Two-dimensional H₂⁺ at a bond length of 1: a moment bootstrap for the energy, and which identities to add

An electron moves in the xz plane around two fixed nuclei on the z axis: A, of charge 1, at z = −0.5, and B, of charge 1, at z = 0.5. Its distances are a from A and b from B. E is the ground-state energy. In atomic units, without the constant Coulomb energy between A and B,
  H = −∇²/2 + V, with V = −1/a − 1/b.
A large variational calculation gives E ≈ −3.54367 (computed), and the continuum starts at 0. The task is to prove a lower bound without a basis set.

Use the elliptic coordinates λ = a + b and μ = a − b, and let p = λ² − μ², so that λ ≥ 1, −1 ≤ μ ≤ 1 and V = −4λ/p. The lowest state is unique and has no nodes, so it is a function of λ and μ that is even in μ. With Δ = ∇²,
  |∇λ|² = 4(λ² − 1)/p, |∇μ|² = 4(1 − μ²)/p, ∇λ·∇μ = 0, Δλ = 4λ/p, Δμ = −4μ/p.

Let ψ be the lowest state, ⟨X⟩ the mean of X with weight |ψ|², and g = ∇ ln ψ. For any function f, ⟨f(H − E)⟩ = 0, which after integrating by parts reads
  ⟨f|g|²/2 + f(V − E) − Δf/4⟩ = 0.
For any vector field Y, integrating by parts gives
  ⟨Y·g + div Y/2⟩ = 0,
where div(h∇v) = ∇h·∇v + hΔv. Here Y and ∇f must stay bounded near the charges, have no jumps, and grow at most like a power, so that no boundary term is left. The bootstrap keeps a few of these identities, forgets that they come from a wave function, and allows any probability distribution of the configuration and of g that satisfies them. The bound is the lowest energy of any allowed distribution. An identity that this distribution already satisfies can't improve it alone. One that it violates may not either, if other distributions tie with it. To prove a bound, add the identities with multipliers, so that f and Y become sums. Completing the square in g gives
  ⟨f(V − E) − Δf/4 + div Y/2 − |Y|²/(2f)⟩ ≤ 0, provided that f ≥ 0.
So if the function in these brackets is nowhere negative with E₀ in place of E, then (E − E₀)⟨f⟩ ≥ 0, and E ≥ E₀. “Proved” means that this was verified rigorously for all configurations by Bernstein subdivision. Proved bounds are rounded down, and the gaps and their percentages come from the bounds and E as printed. Limits are for ε → 0⁺, and a vanishing probability can still add to a mean that is large there. The distributions are rounded, so they meet even the kept identities only to within about 3% of their terms.

Each round scans a list of 26 simple identities for single additions, taking each f with its matching Y. It also looks for groups, by adding all the identities up to some degree and, if they gain, dropping the least useful in turn. It sets aside additions that gain too little, are numerically doubtful, or would bring more than 6 new identities or 17 in all. Of the rest it keeps the one with the largest estimate of ln(old gap/new gap)/(n + 1), even if another has a better bound. Here n is the number of identities added, and the gap is to the computed E. Any other additions shown are picked afterwards, and only if their bounds are worse and don't nearly tie. The tests on the distributions also come afterwards, and play no part in the choice.

Start with (1) and (2):
  (1) f = 1: ⟨|g|²⟩/2 − 4⟨λ/p⟩ − E = 0.
  (2) Y = ∇λ: ⟨∇λ·g⟩ + 2⟨λ/p⟩ = 0.
With f = 1 and Y = 2∇λ, E ≥ −8 is proved, which leaves a gap of 4.5 to the computed E.
The allowed distribution with the lowest energy is about this one (computed), which no wave function has:
  probability 1 at λ = 2, μ = 1 (on the axis, 0.50 from B), with g = −2∇λ
  probability 6.7ε at λ = 1 + ε, μ = 1 (at B), with g = −2∇λ

Round 1. Some of the candidate identities, tested on this distribution with E = −8:
  (3) f = λ: ⟨λ|g|²⟩/2 − ⟨λ/p⟩ − 4⟨λ²/p⟩ − E⟨λ⟩ = 0.
    Here the left side is 16.0 − 4.0 − 18.7 + 16.0 ≈ 9.3.
  (4) Y = λ∇λ: ⟨λ∇λ·g⟩ + 4⟨λ²/p⟩ − 2⟨1/p⟩ = 0.
    Here the left side is −16.0 + 18.7 − 7.4 ≈ −4.7.
  (5) Y = μ∇μ: ⟨μ∇μ·g⟩ + 2⟨1/p⟩ − 4⟨μ²/p⟩ = 0.
    Here the left side is 0 + 7.4 − 14.7 ≈ −7.3.
Adding identities to those kept so far would give (computed):
  (3) and (4): no gain (meaning under about 1% of what is left to gain)
  (5): E ≥ −3.8
Keep (5). With f = 1 and Y = 1.26∇λ − 0.82μ∇μ, E ≥ −3.79 is proved, which leaves a gap of 0.25.
The allowed distribution with the lowest energy is about this one (computed), which no wave function has:
  probability 1 at λ = 1.22, μ = 0.82 (0.20 from B), with g = −1.26∇λ + 0.672∇μ

Round 2. Some of the candidate identities, tested on this distribution with E = −3.79:
  (3) as above.
    Here the left side is 2.76 − 1.50 − 7.30 + 4.62 ≈ −1.42.
  (4) as above.
    Here the left side is −3.68 + 7.30 − 2.45 ≈ 1.17.
  (6) Y = μ³∇μ: ⟨μ³∇μ·g⟩ + 6⟨μ²/p⟩ − 8⟨μ⁴/p⟩ = 0.
    Here the left side is 0.60 + 4.94 − 4.43 ≈ 1.11.
  (7) Y = μ²∇λ: ⟨μ²∇λ·g⟩ + 2⟨λμ²/p⟩ = 0.
    Here the left side is −2.03 + 2.01 ≈ −0.02.
  (8) Y = λμ∇μ: ⟨λμ∇μ·g⟩ + 2⟨λ/p⟩ − 4⟨λμ²/p⟩ = 0.
    Here the left side is 1.08 + 2.99 − 4.02 ≈ 0.05.
  (9) f = λμ²: ⟨λμ²|g|²⟩/2 − 2⟨λ/p⟩ + 3⟨λμ²/p⟩ − 4⟨λ²μ²/p⟩ − E⟨λμ²⟩ = 0.
    Here the left side is 1.86 − 2.99 + 3.02 − 4.91 + 3.11 ≈ 0.09.
  (10) Y = λμ²∇λ: ⟨λμ²∇λ·g⟩ + 4⟨λ²μ²/p⟩ − 2⟨μ²/p⟩ = 0.
    Here the left side is −2.47 + 4.91 − 1.65 ≈ 0.79.
Adding identities to those kept so far would give (computed):
  (3) and (4): E ≥ −3.769
  (6): E ≥ −3.618
  (7): no gain
  (8): no gain
  (9) and (10): E ≥ −3.656
Keep (6). With f = 1 and Y = 1.22∇λ + (0.18μ³ − 0.975μ)∇μ, E ≥ −3.619 is proved, which leaves a gap of 0.075.
The allowed distribution with the lowest energy is about this one (computed), which no wave function has:
  probability 0.76 at λ = 1.22, μ = 0.6 (0.31 from B), with g = −1.22∇λ + 0.546∇μ
  probability 0.24 at λ = 1.23, μ = 1 (on the axis, 0.12 from B), with g = −1.22∇λ + 0.795∇μ

Round 3. Some of the candidate identities, tested on this distribution with E = −3.619:
  (11) f = μ²: ⟨μ²|g|²⟩/2 − 2⟨1/p⟩ + 4⟨μ²/p⟩ − 4⟨λμ²/p⟩ − E⟨μ²⟩ = 0.
    Here the left side is 1.16 − 2.28 + 2.84 − 3.49 + 1.86 ≈ 0.09.
  (7) as above.
    Here the left side is −1.75 + 1.74 ≈ −0.01.
  (4) as above.
    Here the left side is −3.40 + 6.84 − 2.28 ≈ 1.16.
  (12) f = λ²: ⟨λ²|g|²⟩/2 + 2⟨1/p⟩ − 4⟨λ²/p⟩ − 4⟨λ³/p⟩ − E⟨λ²⟩ = 0.
    Here the left side is 2.92 + 2.28 − 6.84 − 8.38 + 5.41 ≈ −4.61.
  (8) as above.
    Here the left side is 0.69 + 2.79 − 3.49 ≈ −0.01.
  (3) as above.
    Here the left side is 2.39 − 1.40 − 6.84 + 4.42 ≈ −1.43.
Adding identities to those kept so far would give (computed):
  (7) and (11): E ≥ −3.614
  (4) and (12): E ≥ −3.572
  (8): no gain
  (7): no gain
  (3) and (4): E ≥ −3.614
Keep (4) and (12). Leaving one of them out would give, for example (computed):
  (12) alone: no gain
With f = 1 + 0.008λ² and Y = (1.1586 + 0.075λ)∇λ + (0.18μ³ − 0.975μ)∇μ, E ≥ −3.574 is proved, which leaves a gap of 0.030.
The allowed distribution with the lowest energy is about this one (computed), which no wave function has:
  probability 0.56 at λ = 1.09, μ = 0.6 (0.25 from B), with g = −1.23∇λ + 0.541∇μ
  probability 0.27 at λ = 1.26, μ = 1 (on the axis, 0.13 from B), with g = −1.24∇λ + 0.785∇μ
  probability 0.17 at λ = 2.6, μ = 1 (on the axis, 0.80 from B), with g = −1.28∇λ + 0.754∇μ

Round 4. Some of the candidate identities, tested on this distribution with E = −3.574:
  (11) as above.
    Here the left side is 1.62 − 2.33 + 2.93 − 3.68 + 2.29 ≈ 0.83.
  (7) as above.
    Here the left side is −2.43 + 1.84 ≈ −0.59.
  (8) as above.
    Here the left side is 0.61 + 2.79 − 3.68 ≈ −0.28.
  (3) as above.
    Here the left side is 3.19 − 1.39 − 6.93 + 4.98 ≈ −0.15.
  (13) f = μ⁶: ⟨μ⁶|g|²⟩/2 − 30⟨μ⁴/p⟩ + 36⟨μ⁶/p⟩ − 4⟨λμ⁶/p⟩ − E⟨μ⁶⟩ = 0.
    Here the left side is 1.4 − 17.3 + 18.7 − 2.8 + 1.7 ≈ 1.7.
  (14) Y = μ⁶∇λ: ⟨μ⁶∇λ·g⟩ + 2⟨λμ⁶/p⟩ = 0.
    Here the left side is −2.24 + 1.38 ≈ −0.86.
Adding identities to those kept so far would give (computed):
  (7) and (11): E ≥ −3.5650
  (8): E ≥ −3.5686
  (7): E ≥ −3.5679
  (3): E ≥ −3.5686
  (13) and (14): E ≥ −3.5491
Keep (13) and (14). Leaving one of them out would give, for example (computed):
  (13) alone: E ≥ −3.5638
  (14) alone: E ≥ −3.5681
With f = 1 + 0.01λ² + 0.03μ⁶ and Y = (1.1502 + 0.0854λ + 0.03μ⁶)∇λ + (0.2612μ³ − 0.9976μ)∇μ, E ≥ −3.5492 is proved, which leaves a gap of 0.0055.
The allowed distribution with the lowest energy is about this one (computed), which no wave function has:
  probability 0.36 at λ = 1.16, μ = 0.76 (0.20 from B), with g = −1.23∇λ + 0.631∇μ
  probability 0.26 at λ = 1.05, μ = 0.23 (0.41 from B), with g = −1.23∇λ + 0.22∇μ
  probability 0.25 at λ = 2.29, μ = 0.82 (0.74 from B), with g = −1.28∇λ + 0.635∇μ
  probability 0.13 at λ = 1.17, μ = 1 (on the axis, 0.085 from B), with g = −1.23∇λ + 0.706∇μ

Round 5. Some of the candidate identities, tested on this distribution with E = −3.5492:
  (15) Y = λ²μ∇μ: ⟨λ²μ∇μ·g⟩ + 2⟨λ²/p⟩ − 4⟨λ²μ²/p⟩ = 0.
    Here the left side is 0.76 + 3.35 − 4.22 ≈ −0.11.
  (8) as above.
    Here the left side is 0.58 + 2.68 − 3.30 ≈ −0.04.
Adding identities to those kept so far would give (computed):
  (15): E ≥ −3.5478
  (8): E ≥ −3.5480
Keep (15). With f = 1 + 0.012λ² + 0.03μ⁶ and Y = (1.1406 + 0.0946λ + 0.041μ⁶)∇λ + (−0.98μ − 0.014λ²μ + 0.2625μ³)∇μ, E ≥ −3.548 is proved, which leaves a gap of 0.0043.
The allowed distribution with the lowest energy is about this one (computed), which no wave function has:
  probability 0.364 at λ = 1.11, μ = 0.74 (0.19 from B), with g = −1.23∇λ + 0.619∇μ
  probability 0.22 at λ = 2.21, μ = 0.62 (0.80 from B), with g = −1.28∇λ + 0.554∇μ
  probability 0.22 at λ = 1.08, μ = 0 (in the midplane), with g = −1.23∇λ
  probability 0.13 at λ = 1.17, μ = 1 (on the axis, 0.085 from B), with g = −1.23∇λ + 0.704∇μ
  probability 0.066 at λ = 2.15, μ = 1 (on the axis, 0.58 from B), with g = −1.28∇λ + 0.721∇μ

Round 6. Some of the candidate identities, tested on this distribution with E = −3.548:
  (7) as above.
    Here the left side is −1.68 + 1.63 ≈ −0.05.
  (3) as above.
    Here the left side is 3.06 − 1.35 − 6.72 + 5.04 ≈ 0.03.
  (16) Y = λ²∇λ: ⟨λ²∇λ·g⟩ + 6⟨λ³/p⟩ − 4⟨λ/p⟩ = 0.
    Here the left side is −8.1 + 13.4 − 5.4 ≈ −0.1.
  (17) f = λ³: ⟨λ³|g|²⟩/2 + 6⟨λ/p⟩ − 9⟨λ³/p⟩ − 4⟨λ⁴/p⟩ − E⟨λ³⟩ = 0.
    Here the left side is 10.6 + 8.1 − 20.1 − 13.1 + 14.2 ≈ −0.3.
  (18) Y = λ³∇λ: ⟨λ³∇λ·g⟩ + 8⟨λ⁴/p⟩ − 6⟨λ²/p⟩ = 0.
    Here the left side is −15.9 + 26.2 − 10.1 ≈ 0.2.
  (10) as above.
    Here the left side is −2.67 + 4.07 − 1.36 ≈ 0.04.
  (8) as above.
    Here the left side is 0.58 + 2.71 − 3.26 ≈ 0.03.
Adding identities to those kept so far would give (computed):
  (7): E ≥ −3.5477
  (3), (16), (17) and (18): E ≥ −3.5466
  (10): no gain
  (8): E ≥ −3.5477
  (3): E ≥ −3.5475
Keep (3), (16), (17) and (18). Leaving one of them out would give, for example (computed):
  (3), (16) and (17) alone: E ≥ −3.5473
  (3), (17) and (18) alone: E ≥ −3.5475
With f = 1 + 0.13λ − 0.095λ² + 0.02253λ³ + 0.0313μ⁶ and Y = (1.19472 + 0.1695λ − 0.11λ² + 0.03λ³ + 0.0374μ⁶)∇λ + (0.27322μ³ − 1.0406μ)∇μ, E ≥ −3.5468 is proved, which leaves a gap of 0.0031.
The allowed distribution with the lowest energy is about this one (computed), which no wave function has:
  probability 0.38 at λ = 1.11, μ = 0.73 (0.19 from B), with g = −1.22∇λ + 0.615∇μ
  probability 0.2 at λ = 1.85, μ = 0 (in the midplane), with g = −1.25∇λ
  probability 0.15 at λ = 2.33, μ = 0.91 (0.71 from B), with g = −1.28∇λ + 0.68∇μ
  probability 0.14 at λ = 1.02, μ = 0 (in the midplane), with g = −1.21∇λ
  probability 0.13 at λ = 1.16, μ = 1 (on the axis, 0.080 from B), with g = −1.22∇λ + 0.704∇μ
  probability 0.092ε³ at λ = 1/ε + 1, μ = 1 (far away, on the axis, on the side of B), with g = −1.33∇λ

Round 7. Some of the candidate identities, tested on this distribution with E = −3.5468:
  (19) Y = λμ³∇μ: ⟨λμ³∇μ·g⟩ + 6⟨λμ²/p⟩ − 8⟨λμ⁴/p⟩ = 0.
    Here the left side is 0.30 + 4.92 − 5.28 ≈ −0.06.
  (20) Y = μ⁴∇λ: ⟨μ⁴∇λ·g⟩ + 2⟨λμ⁴/p⟩ = 0.
    Here the left side is −1.32 + 1.32 ≈ 0.00.
  (7) as above.
    Here the left side is −1.57 + 1.64 ≈ 0.07.
  (11) as above.
    Here the left side is 1.09 − 2.29 + 2.77 − 3.28 + 1.62 ≈ −0.09.
  (21) f = μ⁴: ⟨μ⁴|g|²⟩/2 − 12⟨μ²/p⟩ + 16⟨μ⁴/p⟩ − 4⟨λμ⁴/p⟩ − E⟨μ⁴⟩ = 0.
    Here the left side is 0.88 − 8.31 + 8.85 − 2.64 + 1.21 ≈ −0.01.
  (8) as above.
    Here the left side is 0.54 + 2.72 − 3.28 ≈ −0.02.
Adding identities to those kept so far would give (computed):
  (19): E ≥ −3.54656
  (7): E ≥ −3.54656
  (7) and (11): E ≥ −3.54635
  (20) and (21): E ≥ −3.54602
  (8): E ≥ −3.54630
Keep (20) and (21). Leaving one of them out would give, for example (computed):
  (20) alone: no gain
  (21) alone: E ≥ −3.54614
With f = 1 + 0.15λ − 0.103λ² + 0.02254λ³ − 0.03μ⁴ + 0.0206μ⁶ and Y = (1.20204 + 0.1865λ − 0.12λ² + 0.03λ³ − 0.03μ⁴ + 0.022μ⁶)∇λ + (−1.04582μ − 0.004λ²μ + 0.21496μ³)∇μ, E ≥ −3.5462 is proved, which leaves a gap of 0.0025.
One more round was tried, but did not end in a better proved bound.

With 15 identities, the gap is 0.057% of the first one, and 0.071% of the binding energy.